Size consistency of a 2-RDM bound: 5 electrons in 4 orbitals of the radical anion of sulfuric acid, far from a copy

A. H₂O₄S⁻, the radical anion of sulfuric acid (SMILES OS(=O)(=O)O, with its heavy atoms numbered from the left). Bond lengths in Å: O1–S, S–O5 1.88. We keep 5 electrons in 4 localized ROHF/6-31G orbitals of the doublet, and freeze the other 46. Filled in the mean field: 1 = σ(O1–S), 2 = p(O4). Half filled: 3 = σ*(O1–S–O5). Empty: 4 = σ*′(O1–S–O5).

B is a copy of A, with orbitals 5, 6, 7 and 8.

H = Σ h_pq E_pq + ½ Σ (pq|rs)(E_pq E_rs − δ_qr E_ps), where E_pq = a_p†a_q + b_p†b_q, and a and b annihilate up and down electrons. Our bounds are for this finite model, defined by these rounded integrals, with h_pq = h_qp, (pq|rs) = (qp|rs) = (rs|pq) and all others zero. All energies are in millihartree.
h11 = −2013, h22 = −1777, h33 = −1397, h44 = −1253, h55 = −2013, h66 = −1777, h77 = −1397, h88 = −1253, h12 = 27, h13 = 13, h14 = 65, h23 = 13, h24 = −21, h34 = −138, h56 = 27, h57 = 13, h58 = 65, h67 = 13, h68 = −21, h78 = −138
(11|11) = 596, (11|22) = 252, (11|33) = 403, (11|44) = 398, (22|22) = 686, (22|33) = 270, (22|44) = 315, (33|33) = 398, (33|44) = 372, (44|44) = 420, (55|55) = 596, (55|66) = 252, (55|77) = 403, (55|88) = 398, (66|66) = 686, (66|77) = 270, (66|88) = 315, (77|77) = 398, (77|88) = 372, (88|88) = 420
(12|12) = 3, (13|13) = 100, (14|14) = 66, (23|23) = 22, (24|24) = 6, (34|34) = 68, (56|56) = 3, (57|57) = 100, (58|58) = 66, (67|67) = 22, (68|68) = 6, (78|78) = 68
(11|12) = 8, (11|13) = 63, (11|14) = 20, (11|23) = 27, (11|24) = 7, (11|34) = 99, (22|12) = −5, (22|13) = −29, (22|14) = −32, (22|23) = −77, (22|24) = 18, (33|12) = −5, (33|13) = −20, (33|14) = 3, (33|23) = 26, (33|24) = −4, (44|12) = −2, (44|13) = −14, (44|14) = −22, (44|23) = 14, (44|24) = −3, (55|56) = 8, (55|57) = 63, (55|58) = 20, (55|67) = 27, (55|68) = 7, (55|78) = 99, (66|56) = −5, (66|57) = −29, (66|58) = −32, (66|67) = −77, (66|68) = 18, (77|56) = −5, (77|57) = −20, (77|58) = 3, (77|67) = 26, (77|68) = −4, (88|56) = −2, (88|57) = −14, (88|58) = −22, (88|67) = 14, (88|68) = −3
(12|13) = 15, (12|14) = 8, (12|23) = −2, (12|34) = 7, (13|14) = 63, (13|23) = −2, (13|24) = 6, (13|34) = 47, (14|23) = 3, (14|24) = 3, (14|34) = 17, (23|24) = −4, (23|34) = −3, (24|34) = 9, (56|57) = 15, (56|58) = 8, (56|67) = −2, (56|78) = 7, (57|58) = 63, (57|67) = −2, (57|68) = 6, (57|78) = 47, (58|67) = 3, (58|68) = 3, (58|78) = 17, (67|68) = −4, (67|78) = −3, (68|78) = 9

A and B are so far apart that they don't interact, but we treat them as one system, with one electron removed, so N = 9. Does the error of a lower bound add over the two, and how cheaply can we bound the energy E of the lowest doublet to within 1.5, using no density matrix that covers a whole molecule? The variational 2-RDM (two-electron reduced density matrix) lower bound, or bootstrap, is a semidefinite program. Its unknowns are the one- and two-body moments (expectation values), and it minimizes ⟨H⟩ under conditions that the true state meets. The moments that it finds, the minimizer, need not be those of any state. They can be taken real, and averaged over spin rotations, the changes of orbitals' signs that leave H unchanged and a common phase of A's orbitals. For an open shell, averaging over rotations makes the program smaller but the bound weaker. We start with the sum rules ⟨N⟩ = 9, ⟨E_pq N⟩ = 9⟨E_pq⟩ and ⟨S²⟩ = ¾, and with ⟨O†O⟩ ≥ 0 for every O that removes two electrons (the P condition), adds two (Q) or moves one (G). At each step we try further conditions, going on to larger ones, up to a limit, if none gains much. We shortlist them by their results, and from that list keep the cheapest that meets the target, or else the cheapest that gains at least half as much as the best.

For orbital 1, say, α1 = a1†a1, β1 = b1†b1, α1′ = 1 − α1, n1 = E11, m1 = 2 − n1, q1 = n1 − 1, S1 is its spin, and z1, s1 and d1 project on zero, single and double occupation. A configuration lists the number of electrons in each orbital. The upper bound comes from a trial state, here an equal mixture of the two degenerate lowest doublet eigenvectors, at −10807.39. Its main configurations, with their weights rounded down, are 22102200 46.5%, 22002210 46.5%, 22102110 1.6%, 21102210 1.6%, 02202210 0.47%, 22100220 0.47%. Numbers are computed in floating point unless they are called proved. Proved bounds are rounded outwards. Unproved energies and gains can be off by 1 in their last digit, as we round them so that they add up. Working uses the printed numbers, an expectation value given without working uses the unrounded moments, and a 0 may be a small number rounded.

The best way to share the electrons is A with 4 electrons and spin 0, at −5327.125, and B with 5 electrons and spin ½, at −5480.261, or the reverse. On each alone, P, Q and G leave gaps of 0.12 and 0.25, which add up to 0.37. H has no terms that link A and B, so equally good minimizers can differ in the moments that do, and a difference or violation there may cost no energy.

Step 1. P, Q and G give −10841.31, which leaves a gap of 33.92. We show a few of the moments, rounded, in units of 10⁻³. We mostly pick ones that differ a lot from the trial state's, or that a test below depends on.
moment | meaning | trial state | minimizer
d4 | σ*′(O1–S–O5) of A doubly occupied | 3 | 12
m2 | holes in p(O4) of A | 20 | 66
m5n8 | holes in σ(O1–S) of B times electrons in σ*′(O1–S–O5) of B | 23 | 53
m6q7 | holes in p(O4) of B times excess electrons in σ*(O1–S–O5) of B | 2 | 49
S3·S4 | spin correlation of σ*(O1–S–O5) of A and σ*′(O1–S–O5) of A | −5 | −8
S3·S7 | spin correlation of σ*(O1–S–O5) of A and σ*(O1–S–O5) of B | 0 | −50
E41² | a pair from σ(O1–S) of A to σ*′(O1–S–O5) of A | −95 | −166
Against the trial state, the minimizer changes the terms of H that move no electrons by −7.9. Among the others, it saves most on moving a pair from σ(O1–S) of A to σ*′(O1–S–O5) of A (−4.7), then a pair from σ(O1–S) of B to σ*′(O1–S–O5) of B (−4.7), then a pair from σ(O1–S) of A to σ*(O1–S–O5) of A (−3.7).

From the trial state to the minimizer, A's mean number of electrons goes 4.5000 → 4.5000, its variance 0.2500 → 0.0657 and its squared spin 0.3750 → 0.4394. A's energy changes by −16.96, and B's by −16.96.

At each step we separately build a bound on each molecule's own energy, and may reserve a numbered test for one of them, even if other kinds of test promise more. To find the other numbered tests, we scan thousands of simple inequalities at the minimizer, and pick a few that it breaks, favouring short ones with a large estimated gain. For contrast, we sometimes add one that it meets.

(1) X = m5 + m6 − q7 − n8, or 5 less the electrons in molecule B, takes integer values, so X² ≥ X.
⟨X⟩ = ⟨m5 + m6 − q7 − n8⟩ = 52 + 66 − (−410) − 28 = 500
⟨X²⟩ = ⟨1 + m5 + m6 + n8 + 2 z5 + 2 z6 − s7 + 2 d8 + 2 m5m6 − 2 m5q7 − 2 m5n8 − 2 m6q7 − 2 m6n8 + 2 q7n8⟩ = 1000 + 52 + 66 + 28 + 2(23) + 2(3) − 576 + 2(12) + 2(7) − 2(39) − 2(53) − 2(49) − 2(18) + 2(−13) = 316
⟨½X(X − 1)⟩ = ½(316) − ½(500) = −92, which is impossible. The trial state gives 0.

(2) W = 2 S3·S4 + S2·S4 vanishes unless σ*′(O1–S–O5) of A has an unpaired electron. If only orbital 3 has one too, W ≥ −3/2, and if only 2 has, W ≥ −¾. If both have, W is ¾ in the quartet and −¾ ± ½√3 in the doublets. So, rounding down, W ≥ −(13/8) s4.
⟨(13/8) s4 + 2 S3·S4 + S2·S4⟩ = (13/8)(4) + 2(−8) + (−2) = −11.5, which is impossible. The trial state gives 5.3.

(3) Let F be the part of H on molecule B.
Diagonalizing it for each number of electrons and spin that can occur there, and rounding down to eighths, shows that F is at least: (0, 0) 0, (1, ½) −2022.875, (2, 0) −3563.625, (2, 1) −3544.375, (3, ½) −4749.625, (3, 3/2) −4424.125, (4, 0) −5327.125, (4, 1) −5171.75, (4, 2) −4695, (5, ½) −5480.375, (5, 3/2) −5066, (6, 0) −5254.875, (6, 1) −5065.125, (7, ½) −4469.75, (8, 0) −3270.
With X = n5 + n6 + n7 + n8 − 5, it follows that F ≥ L = −5480.375 − 153 X. This is a subsystem constraint.
As plain numbers, the minimizer has ⟨F⟩ = −5420.66 and ⟨X⟩ = −0.5, so ⟨F − L⟩ = −5420.66 + 5480.375 + 153(−0.5) = −16.785, which is impossible. The trial state gives 0.18.

Erdahl's T1 condition is ⟨O†O + OO†⟩ ≥ 0 for any sum O of products of three annihilators. The three-body terms cancel. T2 is like T1, but for products of a creator followed by two annihilators. T2′ extends T2 by letting each of its two squares add its own single annihilators, on any of the same orbitals, to O. Braces limit O to some orbitals. Three sets in braces give the orbitals for each of O's three factors. We can ask that a few orbitals have a positive reduced density matrix, with only the electron numbers and spins that the other orbitals can complete. Its higher moments are new unknowns, shared with any other condition on those orbitals.
A condition's cost is its number of Lagrange multipliers: one for an equation or inequality, and r(r + 1)/2 for each spin block with r rows, which makes 6304 for P, Q and G. Its least eigenvalue is that of its matrix at the current minimizer, in the moments' units, with a row for each distinct product of operators. Its gain is the rise in the bound when we add it and solve again. A density matrix has a row for each allowed state. Higher moments are chosen to make the least eigenvalue as large as possible, even where kept conditions share them.
We usually include T1 or T2 on one whole molecule, drawn at random. To search for good orbitals for another condition, we estimate the gains of many choices, solve with up to three of the most promising, and list the best. Other candidates may just take the orbitals of a numbered test. In all we solve with 14 conditions, and list 9.
condition | cost | least eigenvalue | gain
(3) alone | 1 | – | 16.69
(1) alone | 1 | – | 27.77
T2′ on {3,8} | 81 | −6.8 | 0.15
T1 on {1,2,3,4} | 220 | −28 | 17.17
(2) for every choice of orbitals | 336 | – | 0.56
T2′ on {4,6,7,8}†{4}{1,3} | 442 | −13 | 1.14
T1 on {1,2,3,5,7} | 875 | −27 | 7.09
density matrix of {1,3,4,7} | 944 | −0.32 | 6.40
T2 on {1,3,4,6,7,8}†{1,3}{1,3,4} | 1347 | −13 | 1.96
We keep (1) alone, and the gap falls to 6.15.

Step 2. The unit is now 10⁻⁴.
moment | meaning | trial state | minimizer
d4 | σ*′(O1–S–O5) of A doubly occupied | 27 | 57
m1m2 | holes in σ(O1–S) of A times holes in p(O4) of A | 11 | 293
n4q7 | electrons in σ*′(O1–S–O5) of A times excess electrons in σ*(O1–S–O5) of B | −68 | 129
E41 | an electron from σ(O1–S) of A to σ*′(O1–S–O5) of A | −305 | −275
E31E43 | electrons from σ(O1–S) of A to σ*(O1–S–O5) of A and from σ*(O1–S–O5) of A to σ*′(O1–S–O5) of A | −431 | −632

A's mean number of electrons goes 4.5000 → 4.5000, its variance 0.2500 → 0.2500 and its squared spin 0.3750 → 0.3754. A's energy changes by −3.075, and B's by −3.075.

(4) An odd number of electrons in σ*′(O1–S–O5) of A, σ(O1–S) of B and σ*′(O1–S–O5) of B leaves a net spin. With Y = n4 + m5 − 2 q7 − n8 − 1 and T = S4 + S5 + S8, Y + 2Tz is odd, so its square is at least 1, and averaging over rotations gives 3Y² + 4T² ≥ 3.
⟨Y²⟩ = ⟨5 − n4 − m5 + 4 q7 + 3 n8 + 2 d4 + 2 z5 − 4 s7 + 2 d8 + 2 n4m5 − 4 n4q7 − 2 n4n8 − 4 m5q7 − 2 m5n8 + 4 q7n8⟩ = 50000 − 182 − 323 + 4(−4555) + 3(182) + 2(57) + 2(149) − 4(5345) + 2(57) + 2(40) − 4(129) − 2(80) − 4(95) − 2(341) + 4(−50) = 9109
⟨T²⟩ = ⟨¾ s4 + ¾ s5 + ¾ s8 + 2 S4·S5 + 2 S4·S8 + 2 S5·S8⟩ = ¾(67) + ¾(24) + ¾(67) + 2(0) + 2(0) + 2(−2) = 114.5
⟨3Y² + 4T² − 3⟩ = 3(9109) + 4(114.5) − 30000 = −2215, which is impossible. The trial state gives 1555.

(5) The spin of σ*(O1–S–O5) of A can couple to σ*′(O1–S–O5) of A only while that holds one electron, and S3·S4 is −¾ in a singlet and ¼ in a triplet. So S3·S4 ≥ −¾ s4.
⟨¾ s4 + S3·S4⟩ = ¾(67) + (−73) = −22.75, which is impossible. The trial state gives 21.5. Mixing in 22.75/44.25 ≈ 51% of the trial state would repair it, so alone it can close at most that much of the gap.

(6) Let F be the part of H on molecule A.
Diagonalizing it for each number of electrons and spin that can occur there shows that F is at least: (0, 0) 0, (1, ½) −2022.875, (2, 0) −3563.625, (2, 1) −3544.375, (3, ½) −4749.625, (3, 3/2) −4424.125, (4, 0) −5327.125, (4, 1) −5171.75, (4, 2) −4695, (5, ½) −5480.375, (5, 3/2) −5066, (6, 0) −5254.875, (6, 1) −5065.125, (7, ½) −4469.75, (8, 0) −3270.
With X = n1 + n2 + n3 + n4 − 4 and T = S1 + S2 + S3 + S4, it follows that F ≥ L = −5327.875 − 365 X + 154 X² + 78 T².
As plain numbers, the minimizer has ⟨F⟩ = −5406.77, ⟨X⟩ = 0.5, ⟨X²⟩ = 0.5 and ⟨T²⟩ = 0.3754, so ⟨F − L⟩ = −5406.77 + 5327.875 + 365(0.5) − 154(0.5) − 78(0.3754) ≈ −2.68, which is impossible. The trial state gives 0.43.

Doublet or quartet limits O to that spin.
We solve with 13 conditions, and list 9.
condition | cost | least eigenvalue | gain
(6) alone | 1 | – | 0.41
(5) alone | 1 | – | 0.03
density matrix of {3,4} | 15 | −4.0 | 0.03
T1 on {7}{5,6,8}{5,7,8} | 72 | −60 | 1.45
T1 on {5,6,7,8} | 220 | −68 | 1.99
T1 on {1,2,3,4} | 220 | −68 | 1.99
T2′ on {5,7}†{7,8}{6,7,8} | 321 | −36 | 0.91
density matrix of {4,5,7,8} | 944 | −1.4 | 1.65
quartet T2 on {4,5,6,7,8} | 1275 | −63 | 1.55
We keep T1 on {7}{5,6,8}{5,7,8}, and the gap falls to 4.70.

Step 3.
moment | meaning | trial state | minimizer
q7 | excess electrons in σ*(O1–S–O5) of B | −4656 | −5068
s3 | σ*(O1–S–O5) of A singly occupied | 5193 | 5806
m1n4 | holes in σ(O1–S) of A times electrons in σ*′(O1–S–O5) of A | 230 | 342
m2n4 | holes in p(O4) of A times electrons in σ*′(O1–S–O5) of A | 14 | 248
E41 | an electron from σ(O1–S) of A to σ*′(O1–S–O5) of A | −305 | −258

A's mean number of electrons goes 4.5000 → 4.5477, its variance 0.2500 → 0.2477 and its squared spin 0.3750 → 0.4114. A's energy changes by −10.488, and B's by +5.784.

(7) X = m1 + m2 − q3 − 2 n4 takes integer values, so X² ≥ X.
⟨X⟩ = ⟨m1 + m2 − q3 − 2 n4⟩ = 311 + 292 − (−4102) − 2(182) = 4341
⟨X²⟩ = ⟨1 + m1 + m2 + 4 n4 + 2 z1 + 2 z2 − s3 + 8 d4 + 2 m1m2 − 2 m1q3 − 4 m1n4 − 2 m2q3 − 4 m2n4 + 4 q3n4⟩ = 10000 + 311 + 292 + 4(182) + 2(144) + 2(19) − 5806 + 8(56) + 2(301) − 2(88) − 4(342) − 2(17) − 4(248) + 4(−52) = 4123
⟨½X(X − 1)⟩ = ½(4123) − ½(4341) = −109, which is impossible. The trial state gives 100. So alone it can close at most 109/209 ≈ 52% of the gap.

(8) An odd number of electrons in σ(O1–S) of A, σ*(O1–S–O5) of A and σ*′(O1–S–O5) of A leaves a net spin. With Y = m1 − q3 − n4 and T = S1 + S3 + S4, Y + 2Tz is odd, so 3Y² + 4T² ≥ 3.
⟨Y²⟩ = ⟨1 + m1 + n4 + 2 z1 − s3 + 2 d4 − 2 m1q3 − 2 m1n4 + 2 q3n4⟩ = 10000 + 311 + 182 + 2(144) − 5806 + 2(56) − 2(88) − 2(342) + 2(−52) = 4123
⟨T²⟩ = ⟨¾ s1 + ¾ s3 + ¾ s4 + 2 S1·S3 + 2 S1·S4 + 2 S3·S4⟩ = ¾(22) + ¾(5806) + ¾(70) + 2(−33) + 2(−1) + 2(−74) = 4207.5
⟨3Y² + 4T² − 3⟩ = 3(4123) + 4(4207.5) − 30000 = −801, which is impossible. The trial state gives 5.7.

(9) Let F be the part of H on molecule B.
Diagonalizing it for each number of electrons and spin that can occur there shows that F is at least: (0, 0) 0, (1, ½) −2022.875, (2, 0) −3563.625, (2, 1) −3544.375, (3, ½) −4749.625, (3, 3/2) −4424.125, (4, 0) −5327.125, (4, 1) −5171.75, (4, 2) −4695, (5, ½) −5480.375, (5, 3/2) −5066, (6, 0) −5254.875, (6, 1) −5065.125, (7, ½) −4469.75, (8, 0) −3270.
With X = n5 + n6 + n7 + n8 − 4 and T = S5 + S6 + S7 + S8, it follows that F ≥ L = −5327.875 − 365 X + 154 X² + 78 T².
As plain numbers, the minimizer has ⟨F⟩ = −5397.91, ⟨X⟩ = 0.4523, ⟨X²⟩ = 0.4523 and ⟨T²⟩ = 0.3439, so ⟨F − L⟩ = −5397.91 + 5327.875 + 365(0.4523) − 154(0.4523) − 78(0.3439) ≈ −1.42, which is impossible. The trial state gives 0.43. So alone it can close at most 1.42/1.85 ≈ 77% of the gap.

We solve with 13 conditions, and list 10.
condition | cost | least eigenvalue | gain
(8) alone | 1 | – | 0.46
(9) alone | 1 | – | 0.26
(7) alone | 1 | – | 0.14
T2′ on {1,2} | 81 | −15 | 0.03
density matrix of {1,3,4} | 105 | −3.7 | 1.60
T1 on {2,3}{1,3,4}{1,3,4} | 130 | −64 | 1.94
T1 on {1,2,3,4} | 220 | −69 | 2.10
T2 on {1,2}†{1,2,4}{1,3,4} | 484 | −54 | 1.24
T2′ on {1,2,3}†{2,3,4}{1,2,3,4} | 1602 | −152 | 2.42
T2 on {1,2,3,4} | 2380 | −104 | 2.51
We keep the density matrix of {1,3,4}, and the gap falls to 3.10.

Step 4.
moment | meaning | trial state | minimizer
q7 | excess electrons in σ*(O1–S–O5) of B | −4656 | −2978
s7 | σ*(O1–S–O5) of B singly occupied | 5193 | 6932
m2n4 | holes in p(O4) of A times electrons in σ*′(O1–S–O5) of A | 14 | 208
n4q7 | electrons in σ*′(O1–S–O5) of A times excess electrons in σ*(O1–S–O5) of B | −68 | 82
E32 | an electron from p(O4) of A to σ*(O1–S–O5) of A | 1167 | 1706
Against the trial state, the minimizer changes the terms of H that move no electrons by +4.6. Among the others, it saves most on moving an electron from p(O4) of A to σ*(O1–S–O5) of A (−4.1), then a pair from σ(O1–S) of A to σ*(O1–S–O5) of A (−3.1), then an electron from σ(O1–S) of B to σ*′(O1–S–O5) of B (−2.0).

A's mean number of electrons goes 4.5000 → 4.3240, its variance 0.2500 → 0.2190 and its squared spin 0.3750 → 0.2448. A's energy changes by +25.62, and B's by −28.72.

(10) Let T = S3 + S4 + S5, the spin of σ*(O1–S–O5) of A, σ*′(O1–S–O5) of A and σ(O1–S) of B, and X = s3 − s4 − s5. If just 3 is singly occupied, X = 1 and a spin is left over, so T² ≥ ¾. Otherwise X ≤ 0. So T² ≥ ¾X.
⟨T² − ¾X⟩ = ⟨(3/2) s4 + (3/2) s5 + 2 S3·S4 + 2 S3·S5 + 2 S4·S5⟩ = (3/2)(96) + (3/2)(27) + 2(−56) + 2(−4) + 2(0) = 64.5, so it holds. The trial state gives 125.

(11) This tests the amplitude for moving an electron from σ*(O1–S–O5) of B to σ*′(O1–S–O5) of B with the T2 operators u = b4†a7b7, v = b4†a7b8 and w = b4†b7a8, writing (u,v) for ⟨u†v + vu†⟩.
(u,u) = ⟨β4′α7β7 + β4α7′β7′⟩ = ⟨½ + ½ q7 − ½ s7 − ½ n4q7⟩ = 5000 + ½(−2978) − ½(6932) − ½(82) = 4
(v,v) = ⟨β4′α7β8 + β4α7′β8′⟩ = ⟨¼ n4 + ¼ n8 − ¼ n4q7 − ¼ n4n8 + ¼ q7n8 + ⅓ S4·S7 − ⅓ S4·S8 − ⅓ S7·S8⟩ = ¼(157) + ¼(168) − ¼(82) − ¼(109) + ¼(−15) + ⅓(0) − ⅓(−1) − ⅓(−52) ≈ 47
(w,w) = ⟨β4′β7α8 + β4β7′α8′⟩ = ⟨¼ n4 + ¼ n8 − ¼ n4q7 − ¼ n4n8 + ¼ q7n8 − ⅓ S4·S7 + ⅓ S4·S8 − ⅓ S7·S8⟩ = ¼(157) + ¼(168) − ¼(82) − ¼(109) + ¼(−15) − ⅓(0) + ⅓(−1) − ⅓(−52) ≈ 47
(u,v) = ⟨−b8†b7β4 + b8†b7α7⟩ = ⟨½ E87 − ½ E87m7 − ⅙ E87n4 + ⅙ E47E84⟩ = ½(−72) − ½(−142) − ⅙(−74) + ⅙(37) = 53.5
(u,w) = ⟨a8†a7β4 − a8†a7β7⟩ = ⟨−½ E87 + ½ E87m7 + ⅓ E87n4 + ⅙ E47E84⟩ = −½(−72) + ½(−142) + ⅓(−74) + ⅙(37) = −53.5
(v,w) = ⟨−a7†b8†b7a8⟩ = ⟨⅔ S7·S8⟩ = ⅔(−52) ≈ −35
For O = 2u − v + w, (O,O) = 4(4) + 47 + 47 − 4(53.5) + 4(−53.5) − 2(−35) = −248, which is impossible. The trial state gives 381.

(12) An odd number of electrons in σ(O1–S) of A, p(O4) of A and σ*(O1–S–O5) of A leaves a net spin. With Y = m1 + m2 − q3 − 2 n4 and T = S1 + S2 + S3, Y + 2Tz is odd, so 3Y² + 4T² ≥ 3.
⟨Y²⟩ = ⟨1 + m1 + m2 + 4 n4 + 2 z1 + 2 z2 − s3 + 8 d4 + 2 m1m2 − 2 m1q3 − 4 m1n4 − 2 m2q3 − 4 m2n4 + 4 q3n4⟩ = 10000 + 350 + 369 + 4(157) + 2(151) + 2(27) − 3633 + 8(30) + 2(230) − 2(103) − 4(267) − 2(63) − 4(208) + 4(−39) = 6382
⟨T²⟩ = ⟨¾ s1 + ¾ s2 + ¾ s3 + 2 S1·S2 + 2 S1·S3 + 2 S2·S3⟩ = ¾(48) + ¾(316) + ¾(3633) + 2(−30) + 2(−17) + 2(−204) ≈ 2496
⟨3Y² + 4T² − 3⟩ = 3(6382) + 4(2496) − 30000 = −870, which is impossible. The trial state gives 265. So alone it can close at most 870/1135 ≈ 77% of the gap.

We solve with 15 conditions, and list 10.
condition | cost | least eigenvalue | gain
(12) alone | 1 | – | 0.37
density matrix of {5,7,8} | 105 | −2.5 | 0.91
(10) for every choice of orbitals | 168 | – | 0.00
T1 on {1,2,3,4} | 220 | −44 | 0.98
T2 on {4,7,8} | 423 | −43 | 0.07
T2′ on {5,7,8} | 606 | −28 | 0.82
quartet T2 on {1,2,3,4,8} | 1275 | −46 | 0.85
T2 on {1,2,3}†{1,2,3,4}{1,2,3,4} | 1347 | −50 | 0.88
T2 on {5,6,7,8} | 2380 | −35 | 1.32
T2 on {1,2,3,4} | 2380 | −83 | 1.12
We keep the density matrix of {5,7,8}, and the gap falls to 2.19.

Step 5.
moment | meaning | trial state | minimizer
q7 | excess electrons in σ*(O1–S–O5) of B | −4656 | −3417
s7 | σ*(O1–S–O5) of B singly occupied | 5193 | 6452
m1m2 | holes in σ(O1–S) of A times holes in p(O4) of A | 11 | 232
m2n4 | holes in p(O4) of A times electrons in σ*′(O1–S–O5) of A | 14 | 210
E32 | an electron from p(O4) of A to σ*(O1–S–O5) of A | 1167 | 1586

A's mean number of electrons goes 4.5000 → 4.3723, its variance 0.2500 → 0.2337 and its squared spin 0.3750 → 0.2804. A's energy changes by +18.20, and B's by −20.39.

(13) This tests the amplitude for moving an electron from σ(O1–S) of A to p(O4) of A with the T2 operators u = b1†a2a3, v = b2†a1a3 and w = b2†a2a3.
(u,u) = ⟨β1′α2α3 + β1α2′α3′⟩ = ⟨¼ m1 + ¼ m2 − ¼ m1m2 + ¼ m1q3 − ¼ m2q3 + ⅓ S1·S2 + ⅓ S1·S3 + ⅓ S2·S3⟩ = 44
(v,v) = ⟨α1β2′α3 + α1′β2α3′⟩ = ⟨¼ m1 + ¼ m2 − ¼ m1m2 − ¼ m1q3 + ¼ m2q3 + ⅓ S1·S2 + ⅓ S1·S3 + ⅓ S2·S3⟩ = 24
(w,w) = ⟨α2β2′α3 + α2′β2α3′⟩ = ⟨½ m2 − z2 + ⅔ S2·S3⟩ = 22
(u,v) = ⟨−a2†b2†b1a1⟩ = ⟨−½ E21²⟩ = −33
(u,w) = ⟨b2†b1α2′ − b2†b1α3⟩ = ⟨−⅓ E21 + ½ m2E21 − ⅓ E21q3 − ⅙ E31E23⟩ = 27
(v,w) = ⟨−a2†a1 + a2†a1β2′ + a2†a1α3⟩ = ⟨−⅓ E21 + ½ m2E21 + ⅙ E21q3 − ⅙ E31E23⟩ = 16
For O = u + v − w, (O,O) = 44 + 24 + 22 + 2(−33) − 2(27) − 2(16) = −62, which is impossible. The trial state gives 66. So alone it can close at most 62/128 ≈ 48% of the gap.

(14) An odd number of electrons in p(O4) of A, σ*(O1–S–O5) of A and σ*′(O1–S–O5) of A leaves a net spin. With Y = m2 − q3 − n4 and T = S2 + S3 + S4, Y + 2Tz is odd, so 3Y² + 4T² ≥ 3.
⟨Y²⟩ = ⟨1 + m2 + n4 + 2 z2 − s3 + 2 d4 − 2 m2q3 − 2 m2n4 + 2 q3n4⟩ = 10000 + 352 + 157 + 2(25) − 4095 + 2(31) − 2(60) − 2(210) + 2(−35) = 5916
⟨T²⟩ = ⟨¾ s2 + ¾ s3 + ¾ s4 + 2 S2·S3 + 2 S2·S4 + 2 S3·S4⟩ = ¾(301) + ¾(4095) + ¾(96) + 2(−193) + 2(−5) + 2(−55) = 2863
⟨3Y² + 4T² − 3⟩ = 3(5916) + 4(2863) − 30000 = −800, which is impossible. The trial state gives 325. So alone it can close at most 800/1125 ≈ 71% of the gap.

We solve with 16 conditions, and list 11.
condition | cost | least eigenvalue | gain
(13) alone | 1 | – | 0.15
(14) alone | 1 | – | 0.30
(13) with any coefficients | 6 | −21 | 0.16
density matrix of {2,3,4} | 105 | −3.5 | 0.72
T2 on {1,2}†{1,2,3}{2,3,4} | 484 | −34 | 0.59
T2′ on {2,3,4} | 606 | −21 | 0.48
T1 on {1,2,3,4,7} | 875 | −43 | 0.97
density matrix of {2,3,4,5} | 944 | −0.95 | 0.72
quartet T2 on {1,2,3,4,8} | 1275 | −47 | 0.83
T2 on {1,2,3,4} | 2380 | −84 | 1.12
T2 on {5,6,7,8} | 2380 | −40 | 0.61
We keep the density matrix of {2,3,4}, and the gap falls to 1.47.

In place of our additions, the density matrices of {1,2,3,4} and {5,6,7,8} would treat each molecule exactly, cost 1888 and leave 0.00. Since H conserves A's number of electrons, we could also fix it with further sum rules, and take the least of the bounds for all possible numbers. For those nearest the trial state's, P, Q and G alone then give −10004.37 for 3, −10807.98 for 4, −10807.98 for 5 and −10004.37 for 6.

Our five additions cost 388, and meet the target. Leaving out each addition in turn would lose 6.20, 0.49, 2.12, 0.90 and 0.72. For comparison, P, Q and G would leave 6.31 with all of T1 at a cost of 15792, or 26.57 with all of T2′ at a cost of 164856.

For the member of the multiplet with Sz = S, which S₊ annihilates, instead of the average over rotations, P, Q and G alone would cost 18200 and leave an energy gap of 20.42.

For the conditions that we kept, the Lagrange multipliers write H as a constant plus terms with nonnegative expectation values (a sum-of-squares certificate, too long to print). Rounding them and the trial state, checking in exact arithmetic and rounding the result outwards proves −10808.86 ≤ E ≤ −10807.38.
Evaluating the certificate in the trial state shows where the remaining gap is, rounded so as to add up: 0.07 in P, 0.21 in Q, 0.57 in G, 0.30 in T1 on {7}{5,6,8}{5,7,8}, 0.13 in the density matrix of {1,3,4}, 0.09 in the density matrix of {5,7,8} and 0.10 in the density matrix of {2,3,4}. The other condition has under 0.01.